Heisenberg network of six spins with a mode that stretches two bonds

With Pauli matrices X, Y, Z, and no cut-off on the quanta, whose energy is the unit,
H = h + a†a + gV(a + a†), g = 0.4,
h = X₁X₂ + Y₁Y₂ + Z₁Z₂ + X₂X₃ + Y₂Y₃ + Z₂Z₃ + X₂X₄ + Y₂Y₄ + Z₂Z₄ + X₂X₅ + Y₂Y₅ + Z₂Z₅ + X₂X₆ + Y₂Y₆ + Z₂Z₆ + X₃X₄ + Y₃Y₄ + Z₃Z₄ + X₃X₅ + Y₃Y₅ + Z₃Z₅ + X₄X₅ + Y₄Y₅ + Z₄Z₅,
V = X₂X₃ + Y₂Y₃ + Z₂Z₃ + X₄X₅ + Y₄Y₅ + Z₄Z₅.
Enclose the lowest energy E.

Bounds, which may include a small safety margin, are rounded outwards (lower ones down, upper ones up). Gaps come from the printed numbers.

h has the lowest level −8.000. With |A|² = A†A, dropping |a + gV|² leaves h − 0.16V² ≥ −12.747, where
V² = 6 − 2(X₂X₃ + Y₂Y₃ + Z₂Z₃ + X₄X₅ + Y₄Y₅ + Z₄Z₅) + 2(X₂X₃X₄X₅ + X₂X₃Y₄Y₅ + X₂X₃Z₄Z₅ + Y₂Y₃X₄X₅ + Y₂Y₃Y₄Y₅ + Y₂Y₃Z₄Z₅ + Z₂Z₃X₄X₅ + Z₂Z₃Y₄Y₅ + Z₂Z₃Z₄Z₅).
The bound ignores the commutators
C = [h, V] = −2i(X₁Y₂Z₃ − X₁Z₂Y₃ − Y₁X₂Z₃ + Y₁Z₂X₃ + Z₁X₂Y₃ − Z₁Y₂X₃ + X₂Y₃Z₆ − X₂Z₃Y₆ − Y₂X₃Z₆ + Y₂Z₃X₆ + Z₂X₃Y₆ − Z₂Y₃X₆),
D = [V, C] = −8(X₁X₂ + Y₁Y₂ + Z₁Z₂ − X₁X₃ − Y₁Y₃ − Z₁Z₃ + X₂X₆ + Y₂Y₆ + Z₂Z₆ − X₃X₆ − Y₃Y₆ − Z₃Z₆),
C†C = 48 − 8(X₁X₂ + Y₁Y₂ + Z₁Z₂ + X₁X₃ + Y₁Y₃ + Z₁Z₃ + X₂X₆ + Y₂Y₆ + Z₂Z₆ + X₃X₆ + Y₃Y₆ + Z₃Z₆) + 16(X₁X₆ + Y₁Y₆ + Z₁Z₆ − X₂X₃ − Y₂Y₃ − Z₂Z₃) − 16(X₁X₂X₃X₆ + Y₁Y₂Y₃Y₆ + Z₁Z₂Z₃Z₆) − 8(X₁X₂Y₃Y₆ + X₁X₂Z₃Z₆ + X₁Y₂X₃Y₆ + X₁Z₂X₃Z₆ + Y₁X₂Y₃X₆ + Y₁Y₂X₃X₆ + Y₁Y₂Z₃Z₆ + Y₁Z₂Y₃Z₆ + Z₁X₂Z₃X₆ + Z₁Y₂Z₃Y₆ + Z₁Z₂X₃X₆ + Z₁Z₂Y₃Y₆).

Eigenstates have ⟨[H, Va]⟩ = ⟨(C − V)a − gV²⟩ = 0. Adding cg times this and its adjoint turns the square into |a + g(1 − c)V − gcC|², and leaves h − g²[(1 + c²)V² − c(1 − c)D + c²C†C]. Its lowest level, a lower bound on E for any c, is at least −12.671 at c = 0.02, −12.642 at 0.03, −12.606 at 0.05, −12.632 at 0.1 and −12.822 at 0.15 (near the best of eleven values tried, 20 ms in all). For c = 0.05 the operator is
h − 0.1604V² + 0.0076D − 0.0004C†C = −0.9816 + 0.9424(X₁X₂ + Y₁Y₂ + Z₁Z₂ + X₂X₆ + Y₂Y₆ + Z₂Z₆) + 0.064(X₁X₃ + Y₁Y₃ + Z₁Z₃ + X₃X₆ + Y₃Y₆ + Z₃Z₆) − 0.0064(X₁X₆ + Y₁Y₆ + Z₁Z₆) + 1.3272(X₂X₃ + Y₂Y₃ + Z₂Z₃) + X₂X₄ + Y₂Y₄ + Z₂Z₄ + X₂X₅ + Y₂Y₅ + Z₂Z₅ + X₃X₄ + Y₃Y₄ + Z₃Z₄ + X₃X₅ + Y₃Y₅ + Z₃Z₅ + 1.3208(X₄X₅ + Y₄Y₅ + Z₄Z₅) + 0.0064(X₁X₂X₃X₆ + Y₁Y₂Y₃Y₆ + Z₁Z₂Z₃Z₆) + 0.0032(X₁X₂Y₃Y₆ + X₁X₂Z₃Z₆ + X₁Y₂X₃Y₆ + X₁Z₂X₃Z₆ + Y₁X₂Y₃X₆ + Y₁Y₂X₃X₆ + Y₁Y₂Z₃Z₆ + Y₁Z₂Y₃Z₆ + Z₁X₂Z₃X₆ + Z₁Y₂Z₃Y₆ + Z₁Z₂X₃X₆ + Z₁Z₂Y₃Y₆) − 0.3208(X₂X₃X₄X₅ + X₂X₃Y₄Y₅ + X₂X₃Z₄Z₅ + Y₂Y₃X₄X₅ + Y₂Y₃Y₄Y₅ + Y₂Y₃Z₄Z₅ + Z₂Z₃X₄X₅ + Z₂Z₃Y₄Y₅ + Z₂Z₃Z₄Z₅).

The adiabatic bound works with the coordinate q = (a + a†)/2 instead. The zero-point energy of an oscillator of frequency κ gives a†a ≥ (1 − κ²)q² − (1 − κ)/2, and what is left can be minimized at each q. The lowest level of h + 0.8qV is concave in q, so it lies above its chords, and its slope is at most 4.8 in size. At q = −2.8, −2.4, …, 2.8 it is at least −12.054, −11.442, −10.835, −10.236, −9.647, −9.073, −8.52, −8.001, −9.55, −11.193, −12.906, −14.667, −16.464, −18.286, −20.127. With κ = 0.05 the worst piece is −7.354 − 4.555q + 0.9975q² − 0.475, at q ≈ 2.283, so E ≥ −13.030. A finer and wider grid gives −13.027 at κ = 0.05, and a coherent state at q = 2.3 gives E ≤ −12.538.

Ritz gives −9.516 with 1 quantum, −10.444 with 2, −11.531 with 4, −12.372 with 8 and −12.55360 with 16. From below, E ≥ x if every 64×64 pivot Fₙ = h + n − x − (n + 1)g²VFₙ₊₁⁻¹V is positive, where a completed square shows Fₙ ≥ n/2 for large n. With that and Ritz at 44 quanta, E is in [−12.5539427, −12.5539426] (0.1 s). Relative to the shift from h's level (≈ 4.55) the gaps are 4.2% (square), 1.1% (commutator) and 10% (adiabatic).

uncertified means | h | V² | D | C†C
lowest level at c = 0 | −7.54 | 32.53 | 28.15 | 128.00
at c = 0.05 | −7.44 | 33.13 | 25.87 | 128.00
Ritz state, with ⟨a†a⟩ ≈ 5.2 | −7.34 | 33.55 | 23.83 | 128.00

As g varies, with the lower bounds on the left:
g | square | commutator (c) | adiabatic (κ) | E | coherent state
0.1 | −8.258 | −8.235 (0.1) | −8.548 (0.55) | [−8.228, −8.227] | −8.222
0.2 | −9.070 | −8.993 (0.1) | −9.396 (0.2) | [−8.968, −8.967] | −8.952
0.3 | −10.536 | −10.410 (0.1) | −10.824 (0.1) | [−10.366, −10.365] | −10.345
0.4 | −12.747 | −12.606 (0.05) | −13.027 (0.05) | [−12.554, −12.553] | −12.538
0.6 | −19.528 | −19.412 (0.03) | −19.869 (0) | [−19.375, −19.374] | −19.366
0.8 | −29.391 | −29.308 (0.02) | −29.784 (0) | [−29.286, −29.285] | −29.282